A hexagon in the magnetic field B = 0.6

The vertices are (0, 0), (6, 1), (10, 5), (9, 6), (1, 6) and (0, 5). Bound the lowest eigenvalue λ₁ of the continuum (−i∇ − A)², with curl A = B and hard walls.

Bounds, including that on |A|, are rounded outwards (lower ones down, upper ones up). Percentages come from the printed bounds.

The flux is 0.6×44/2π = 4.20 quanta. Take A = B(0.1x − 0.7y + 2.1, 0.3x − 0.1y − 0.7).

corner | A/B | squared
(0, 0) | (2.1, −0.7) | 4.9
(6, 1) | (2, 1) | 5
(10, 5) | (−0.4, 1.8) | 3.4
(9, 6) | (−1.2, 1.4) | 3.4
(1, 6) | (−2, −1) | 5
(0, 5) | (−1.4, −1.2) | 3.4

So |A| ≤ 2.24B, and by the triangle inequality no √λₙ moves faster than 2.24 per unit of B. If the bound so carried for level n exceeds Ritz value n − 1, Lehmann–Goerisch restores tight lower bounds below n. Each step thus spends at least one level. At B = 0, where Lehmann–Goerisch starts the chain from Liu's bound on a higher level, 0.51260 ≤ λ₁ ≤ 0.51262. Each row carries one bound to the next field, checks it against the Ritz value below it, and encloses λ₁ there.

at the old B | new B | carried bound | Ritz | λ₁
λ₃₀ ≥ 10.15 | 0.005 | (√10.15 − 0.0112)² ≥ 10.07 | λ₂₉ ≤ 9.856 | 0.5126 to 0.5127
λ₂₇ ≥ 9.484 | 0.01 | (√9.484 − 0.0112)² ≥ 9.415 | λ₂₆ ≤ 9.280 | 0.5126 to 0.5127
λ₂₆ ≥ 9.067 | 0.03 | (√9.067 − 0.0448)² ≥ 8.799 | λ₂₅ ≤ 8.650 | 0.5131 to 0.5132
λ₂₅ ≥ 8.582 | 0.035 | (√8.582 − 0.0112)² ≥ 8.516 | λ₂₄ ≤ 8.364 | 0.5133 to 0.5134
λ₂₃ ≥ 8.150 | 0.04 | (√8.150 − 0.0112)² ≥ 8.086 | λ₂₂ ≤ 7.973 | 0.5135 to 0.5136
λ₂₂ ≥ 7.854 | 0.045 | (√7.854 − 0.0112)² ≥ 7.791 | λ₂₁ ≤ 7.660 | 0.5138 to 0.5139
λ₂₁ ≥ 7.544 | 0.075 | (√7.544 − 0.0672)² ≥ 7.179 | λ₂₀ ≤ 7.093 | 0.5160 to 0.5161
λ₂₀ ≥ 7.034 | 0.09 | (√7.034 − 0.0336)² ≥ 6.856 | λ₁₉ ≤ 6.727 | 0.5175 to 0.5176
λ₁₉ ≥ 6.684 | 0.1 | (√6.684 − 0.0224)² ≥ 6.568 | λ₁₈ ≤ 6.454 | 0.5187 to 0.5188
λ₁₇ ≥ 6.355 | 0.145 | (√6.355 − 0.1008)² ≥ 5.856 | λ₁₆ ≤ 5.770 | 0.5254 to 0.5255
λ₁₆ ≥ 5.745 | 0.155 | (√5.745 − 0.0224)² ≥ 5.638 | λ₁₅ ≤ 5.572 | 0.5273 to 0.5274
λ₁₅ ≥ 5.536 | 0.175 | (√5.536 − 0.0448)² ≥ 5.327 | λ₁₄ ≤ 5.277 | 0.5313 to 0.5314
λ₁₄ ≥ 5.243 | 0.195 | (√5.243 − 0.0448)² ≥ 5.039 | λ₁₃ ≤ 4.969 | 0.5358 to 0.5359
λ₁₃ ≥ 4.942 | 0.23 | (√4.942 − 0.0784)² ≥ 4.599 | λ₁₂ ≤ 4.577 | 0.5448 to 0.5449
λ₁₂ ≥ 4.544 | 0.27 | (√4.544 − 0.0896)² ≥ 4.170 | λ₁₁ ≤ 4.124 | 0.5568 to 0.5569
λ₁₁ ≥ 4.098 | 0.3 | (√4.098 − 0.0672)² ≥ 3.830 | λ₁₀ ≤ 3.787 | 0.5670 to 0.5671
λ₁₀ ≥ 3.773 | 0.315 | (√3.773 − 0.0336)² ≥ 3.643 | λ₉ ≤ 3.591 | 0.5725 to 0.5726
λ₉ ≥ 3.584 | 0.345 | (√3.584 − 0.0672)² ≥ 3.334 | λ₈ ≤ 3.306 | 0.5842 to 0.5843
λ₈ ≥ 3.289 | 0.405 | (√3.289 − 0.1344)² ≥ 2.819 | λ₇ ≤ 2.785 | 0.6105 to 0.6106
λ₇ ≥ 2.776 | 0.44 | (√2.776 − 0.0784)² ≥ 2.520 | λ₆ ≤ 2.508 | 0.6276 to 0.6277
λ₆ ≥ 2.489 | 0.49 | (√2.489 − 0.112)² ≥ 2.148 | λ₅ ≤ 2.104 | 0.6540 to 0.6542
λ₅ ≥ 2.101 | 0.53 | (√2.101 − 0.0896)² ≥ 1.849 | λ₄ ≤ 1.838 | 0.6769 to 0.6770
λ₄ ≥ 1.827 | 0.6 | (√1.827 − 0.1568)² ≥ 1.427 | λ₃ ≤ 1.332 | 0.720354 to 0.720369

After 23 steps with 681 quintic functions (6.3 s), 0.720354 ≤ λ₁ ≤ 0.720369, a width of 0.0072% of the magnetic shift, which is about 0.720369 − 0.51260 = 0.207769. Also 0.9622 ≤ λ₂ ≤ 0.9623 and 1.330 ≤ λ₃ ≤ 1.332. The Landau bound λ₁ ≥ B reaches 83% of λ₁, and the diamagnetic bound, which is the field-free 0.51260, reaches 71%. Uncertified, the field-free state has the position covariance C ≈ [2.06, 0.216; 0.216, 0.949], so its shift B² det C/tr C ≈ 0.228 in the best linear gauge is 1.10 times the true one.